A one-dimensional mixture of three Bose gases with contact repulsion

Spinless particles fill an infinite line, with ħ = 1, total density 1 and pair potentials λc δ(x − x′). We bound the ground-state energy per particle, E, at λ = 0.05, 0.1, 0.5 and 10.

Species | Density | Mass | c with A | c with B | c with C
A (boson) | 0.1 | 1 | 4 | 1 | 3
B (boson) | 0.7 | 0.5 | 1 | 4 | 4
C (boson) | 0.2 | 2 | 3 | 4 | 4

Bounds on E and e(γ) are rounded outwards (lower ones down, upper ones up). Gaps come from the printed numbers.

A Lieb–Liniger gas of density n, inverse mass μ and coupling g has the energy density μn³e(γ)/2, with γ = g/(μn). Here e rises from γ at weak coupling to π²/3, and is enclosed from its integral equation, at the unrounded γ. The lowest state of any symmetry is bosonic, so this is a lower bound for any set of species that share μ and g. Split H into such pieces, where the μ's of those that hold a species add to at most its 1/mass, and the g's of those that hold a pair to at most its λc. The pieces' energies add to a lower bound.

λ | Piece | n | μ | g | γ | e(γ) ≥ | Energy
0.05 | ABC | 1 | 0.14 | 0.05 | 0.357 | 0.2747 | 0.01923
0.05 | BC | 0.9 | 0.36 | 0.15 | 0.463 | 0.3430 | 0.04501
0.05 | A | 0.1 | 0.86 | 0.15 | 1.74 | 0.9578 | 0.00041
So E ≥ 0.0646. Unused coupling: AC 0.1.
0.1 | ABC | 1 | 0.16 | 0.1 | 0.625 | 0.4402 | 0.03522
0.1 | BC | 0.9 | 0.34 | 0.255 | 0.833 | 0.5547 | 0.06874
0.1 | A | 0.1 | 0.84 | 0.3 | 3.57 | 1.491 | 0.00063
0.1 | B | 0.7 | 1.5 | 0.045 | 0.0429 | 0.03921 | 0.01009
So E ≥ 0.1146. Unused coupling: AC 0.2, BC 0.045, CC 0.045.
0.5 | ABC | 1 | 0.26 | 0.5 | 1.92 | 1.0232 | 0.13302
0.5 | BC | 0.9 | 0.236 | 0.53 | 2.50 | 1.2103 | 0.10411
0.5 | A | 0.1 | 0.74 | 1.5 | 20.3 | 2.7305 | 0.00101
0.5 | B | 0.7 | 1.504 | 0.97 | 0.921 | 0.60003 | 0.15477
0.5 | C | 0.2 | 0.004 | 0.97 | 1210 | 3.2790 | 0.00005
So E ≥ 0.392. Unused coupling: AC 1, BC 0.97.
10 | ABC | 1 | 0.5 | 7.9 | 15.8 | 2.601 | 0.650
10 | AB | 0.8 | 0.23 | 2.07 | 11.3 | 2.391 | 0.141
10 | A | 0.1 | 0.27 | 30.03 | 1110 | 3.278 | 0.0004
10 | B | 0.7 | 1.27 | 30.03 | 33.8 | 2.933 | 0.639
So E ≥ 1.43. Unused coupling: AB 0.03, AC 22.1, BC 32.1, CC 32.1.

From above, a group of species shares one Lieb–Liniger wavefunction, with μ averaged over its particles and g over its pairs. Groups that overlap are independent, and add the mean field λc n n′ for each two of their species. Separate domains divide the line; n is then the density inside one, and its energy is weighted by its share.

λ | Group | Domain (share) | n | μ | g | γ | e(γ) ≤ | Energy
0.05 | A | 1 (0.79) | 10/79 | 1 | 0.2 | 1.58 | 0.8946 | 0.00072
0.05 | B | 1 (0.79) | 70/79 | 2 | 0.2 | 0.113 | 0.09760 | 0.05364
0.05 | C | 2 (0.21) | 20/21 | 0.5 | 0.2 | 0.420 | 0.3159 | 0.01433
Mean field adds 0.00443, so E ≤ 0.0732.
0.1 | A | 1 (0.79) | 10/79 | 1 | 0.4 | 3.16 | 1.394 | 0.00112
0.1 | B | 1 (0.79) | 70/79 | 2 | 0.4 | 0.226 | 0.1836 | 0.10090
0.1 | C | 2 (0.21) | 20/21 | 0.5 | 0.4 | 0.840 | 0.5583 | 0.02532
Mean field adds 0.00886, so E ≤ 0.1362.
0.5 | A | 1 (0.81) | 10/81 | 1 | 2 | 16.2 | 2.616 | 0.0020
0.5 | B | 1 (0.81) | 70/81 | 2 | 2 | 1.16 | 0.7138 | 0.3732
0.5 | C | 2 (0.19) | 20/19 | 0.5 | 2 | 3.80 | 1.543 | 0.0855
Mean field adds 0.0432, so E ≤ 0.504.
10 | AB | 1 (0.85) | 16/17 | 1.875 | 535/16 | 18.9 | 2.698 | 1.792
10 | C | 2 (0.15) | 4/3 | 0.5 | 40 | 60.0 | 3.082 | 0.274
So E ≤ 2.07.

Method | λ = 0.05 | λ = 0.1 | λ = 0.5 | λ = 10
E ≥, pieces of one species (0.02 s per λ) | 0.0442 | 0.0815 | 0.292 | 0.99
E ≥, pieces of up to two species (0.05 s) | 0.0619 | 0.1121 | 0.391 | 1.42
E ≥, pieces of up to three species (0.06 s) | 0.0646 | 0.1146 | 0.392 | 1.43
E ≤, all independent | 0.0788 | 0.1506 | 0.638 | 7.90
E ≤, one group | 0.0767 | 0.1443 | 0.553 | 2.22
E ≤, all apart | 0.0845 | 0.1572 | 0.578 | 2.10
E ≤, best grouping | 0.0732 | 0.1362 | 0.504 | 2.07
best gap/upper bound | 12% | 16% | 22% | 31%